Three different atoms in a one-dimensional trap

Atoms A, B and C of masses 1, 6 and 1 move on a continuous line, each in a harmonic trap with ħ = ω = 1. Pairs repel by gδ(x − x′), with g(AB) = 10, g(AC) = 5 and g(BC) = 1. E is the third level of even parity of the internal motion, without the centre of mass's ½.

Bounds are rounded outwards (lower ones down, upper ones up). Gaps come from the printed numbers.

In mass-scaled coordinates this is a plane oscillator, where a pair of reduced mass μ makes a δ line of strength γ = g√μ: 10√(6/7) = 9.2582 for AB, 5√(1/2) = 3.5355 for AC and 1√(6/7) = 0.92582 for BC. Each ordering fills a wedge of angle φ, with cos²φ = (6/7) × (1/2)/1² = 3/7 (49.11°) for BAC, cos²φ = (6/7) × (6/7)/6² = 1/49 (81.79°) for ABC and cos²φ = (1/2) × (6/7)/1² = 3/7 (49.11°) for ACB. Free levels are 1, 3, 3, 3, 5, 5, 5, 5, …, and hard cores on all three pairs give 1 + 180°/49.11° in ACB, so 3 ≤ E ≤ 4.666.

In the free states with (2, 0), (1, 1) and (0, 2) quanta along and across AB, √π V = 9.2582 × [[1, 0, 0], [0, 0, 0], [0, 0, 1/2]] + 3.5355 × [[17/49, 0.1000, 18/49], [0.1000, 36/49, 0.2499], [18/49, 0.2499, 41/98]] + 0.92582 × [[0.4802, 0.0939, 0.0300], [0.0939, 0.0600, −0.1938], [0.0300, −0.1938, 0.9598]] ≈ [[10.929, 0.440, 1.327], [0.440, 2.653, 0.704], [1.327, 0.704, 6.997]], with eigenvalues 2.535, 6.663 and 11.380, so first order estimates 3 + 6.663/√π = 6.759, beyond even the hard-core value.

Weinstein weakens each line by letting it act on only n Hermite modes. With G their free resolvent, each negative eigenvalue of 1/γ + G(ε) is a level lifted above ε. Take ε = 3.35 and the mode exp(−x²/2), which leaves 2.85 for the motion across. On one line G = Γ(−1.175)/2Γ(−0.675) = −0.6786. Between lines √π G = Σⱼ C(2j, j) 4⁻ʲ cos²ʲφ/(2j + 1 − ε):
AB and AC: −1/2.35 − (3/14)/0.35 + (27/392)/1.65 + (135/5488)/3.65 + 0.00922/5.65 + …, so the whole series gives G = −0.5568
AB and BC: −1/2.35 − (1/98)/0.35 + (3/19208)/1.65 + 2.66×10⁻⁶/3.65 + 4.74×10⁻⁸/5.65 + …, so G = −0.2565
AC and BC: −1/2.35 − (3/14)/0.35 + (27/392)/1.65 + (135/5488)/3.65 + 0.00922/5.65 + …, so G = −0.5568.
On AB, AC and BC, 1/γ + G = [[0.1080 − 0.6786, −0.5568, −0.2565], [−0.5568, 0.2828 − 0.6786, −0.5568], [−0.2565, −0.5568, 1.0801 − 0.6786]], with eigenvalues −1.24, −0.012 and 0.688. Of four free levels under 3.35, two can stay, so E ≥ 3.35. At 3.4, [[−0.460, −0.508, −0.249], [−0.508, −0.285, −0.508], [−0.249, −0.508, 0.513]] lifts one of four, too few.

Rayleigh–Ritz with polynomials in each wedge's polar coordinates gives upper bounds. Gaps are relative to the shift from 3, about 1.25.
n | trial functions | lower | upper | gap | time
1 | hard cores | 3.35 | 4.67 | 106% | 70 ms
2 | 19 | 4.21 | 4.40 | 15% | 80 ms
4 | 61 | 4.25153 | 4.25176 | 0.018% | 0.10 s
8 | 127 | 4.251692 | 4.251713 | 0.0017% | 0.15 s
16 | 271 | 4.2517062 | 4.2517121 | 0.00047% | 0.32 s
32 | 433 | 4.2517100 | 4.2517121 | 0.00017% | 0.77 s
So 4.2517100 ≤ E ≤ 4.2517121. Eight modes give 3.703 without AB (whose trial ⟨V⟩ is 0.158), 4.088 without AC (whose trial ⟨V⟩ is 0.136) and 4.131 without BC (whose trial ⟨V⟩ is 0.069).

The same methods enclose the other low levels of this symmetry.
level | free | bounds (lower at n = 8) | all cores hard
lowest | 1 | [2.6211, 2.6223] | 1 + 180°/81.79° ≈ 3.201 in ABC
second | 3 | [3.725541, 3.725623] | 1 + 180°/49.11° ≈ 4.665 in BAC
fourth | 3 | [4.5480, 4.5515] | 3 + 180°/81.79° ≈ 5.201 in ABC
fifth | 5 | [5.102612, 5.102616] | 1 + 360°/81.79° ≈ 5.402 in ABC
sixth | 5 | [5.67017, 5.67040] | 3 + 180°/49.11° ≈ 6.665 in BAC

Scaling all couplings:
g(AB), g(AC), g(BC) | lower at n = 16 | upper
1, 0.5, 0.1 | 3.327122 | 3.327134
5, 2.5, 0.5 | 3.962463 | 3.962496
20, 10, 2 | 4.4518035 | 4.4518041
100, 50, 10 | 4.6249382 | 4.6249391